Bound states of a waveguide junction with three leads

· · · · · A · · ·
· · B · · C D · ·
↑ · E · F G · · ↑
H I J K L M N O P
· · Q · · R · · ·
· · · · · S → · ·

The lettered columns are 1, 2, 2, 1, 2, 1, 3, 2 and 2 wide, and the rows, from the top, 1, 1, 3, 3, 1 and 3 high. Each arrow continues its row or column to infinity. With hard walls, bound the eigenvalues λₙ of −∇² below the continuum.

Bounds are rounded outwards (lower ones down, upper ones up). Gaps and binding energies come from the printed numbers.

The leads are 1, 2 and 3 wide, so the continuum's edge is π²/9 = 1.096623. Hersch's method gives each shared border its own number p, and adds p∫ψ² over that border to the energy on one side and −p∫ψ² on the other, which changes nothing in total. Each piece then separates into intervals with these Robin coefficients at their ends (∞ at walls), and λ₁ is at least the lowest piece's level. The table gives each interval's two coefficients and its ground state, with rounded constants and coordinates measured within the piece, and adds up the exact levels, each rounded down.

piece | x ends: ground state | y ends: ground state | level ≥
A | (∞, ∞): sin(πx) | (−3.03, ∞): sinh(3.02(1−y)) | 9.869 − 9.094 = 0.775
B | (∞, ∞): sin(πx/2) | (−1.51, ∞): sinh(1.30(1−y)) | 2.467 − 1.696 = 0.771
C | (∞, 3.01): sin(2.46x) | (−2.3, 3.03): sinh(2.29(1−y) + 0.99) | 6.036 − 5.261 = 0.775
D | (−3.01, ∞): sinh(3.01(3−x)) | (∞, ∞): sin(πy) | −9.061 + 9.869 = 0.808
E | (∞, ∞): sin(πx/2) | (−1.3, 1.51): sinh(1.30(3−y) + 1.3) | 2.467 − 1.690 = 0.777
F | (∞, 0.56): sin(1.03x) | (−0.59, ∞): sinh(0.547(3−y)) | 1.068 − 0.300 = 0.768
G | (−0.56, ∞): sin(1.10(1−x)) | (−0.68, 2.3): sinh(0.666(3−y) + 0.30) | 1.209 − 0.445 = 0.764
H | (∞, −1.04): sinh(0.348x) | (∞, 3.02): sin(0.946y) | −0.121 + 0.894 = 0.773
I | (1.04, −0.61): sinh(0.576x + 0.62) | (∞, ∞): sin(πy/3) | −0.332 + 1.096 = 0.764
J | (0.61, 0.03): cos(0.482x − 0.90) | (1.51, 1.3): sin(0.727y + 0.45) | 0.232 + 0.529 = 0.761
K | (−0.03, −0.28): cosh(0.579x − 0.052) | (∞, ∞): sin(πy/3) | −0.336 + 1.096 = 0.760
L | (0.28, 0.17): cos(0.455x − 0.55) | (∞, 0.59): sin(0.747y) | 0.206 + 0.557 = 0.763
M | (−0.17, 0.57): cos(0.517x + 0.32) | (3.01, 0.68): sin(0.703y + 0.23) | 0.266 + 0.494 = 0.760
N | (−0.57, 0.56): cosh(0.570(3−x) + 2.3) | (∞, ∞): sin(πy/3) | −0.326 + 1.096 = 0.770
O | (−0.56, 0.47): cosh(0.571(2−x) + 1.2) | (∞, ∞): sin(πy/3) | −0.327 + 1.096 = 0.769
P | (−0.47, ∞): sin(0.211(2−x)) | (∞, 1.3): sin(0.854y) | 0.044 + 0.728 = 0.772
Q | (∞, ∞): sin(πx/2) | (∞, −1.51): sinh(1.30y) | 2.467 − 1.696 = 0.771
R | (∞, ∞): sin(πx) | (1.65, −3.01): cosh(3.01y + 0.61) | 9.869 − 9.086 = 0.783
S | (∞, 0.58): sin(1.87x) | (∞, −1.65): sinh(1.65y) | 3.501 − 2.722 = 0.779

The lead at H, with p = −3.02, has π² − 3.02² ≥ 0.749, the lead at S, with p = −0.58, has π²/9 − 0.58² ≥ 0.760 and the lead at P, with p = −1.3, has π²/4 − 1.3² ≥ 0.777. So λ₁ ≥ 0.749.

Cutting off a lead 1.5 widths down with a Robin wall of coefficient κ leaves a tail that costs at least its threshold minus κ². So λₙ is at least the smaller of that and the cut region's n-th level, which finite elements bound by Lehmann–Goerisch. The same functions, with tails that decay at the rate κ, give upper bounds. Binding is the edge minus the upper bound.

n | widest lead's κ | lower | upper | binding/edge | gap/binding
1 | 0.4986 | 0.847860 | 0.847889 | 22.7% | 0.012%
2 | 0.1513 | 1.07362 | 1.07368 | 2.09% | 0.26%

Neumann cuts at the arrows' tails (Robin ones in narrower leads) leave level 3 at or above 1.246, so exactly two levels lie below the edge. The maps give the trial probabilities in percent (uncertified), with the sign of ψ, or ± where both signs matter.

n = 1, with under 1% in the leads:
 ·  ·  ·  ·  · <1  ·  ·  ·
 ·  · <1  ·  · <1 <1  ·  ·
 ·  ·  1  ·  8  2  ·  ·  ·
<1  3 15 10 38 14  8  1 <1
 ·  · <1  ·  · <1  ·  ·  ·
 ·  ·  ·  ·  · <1  ·  ·  ·

n = 2, with under 1% in the leads:
  ·   ·   ·   ·   ·  <1   ·   ·   ·
  ·   ·  <1   ·   ·  <1  <1   ·   ·
  ·   ·  +1   ·  −3  −1   ·   ·   ·
 +1 +17 +42  +5  −6  −8 −12  −2  −1
  ·   ·  +1   ·   ·  <1   ·   ·   ·
  ·   ·   ·   ·   ·  <1   ·   ·   ·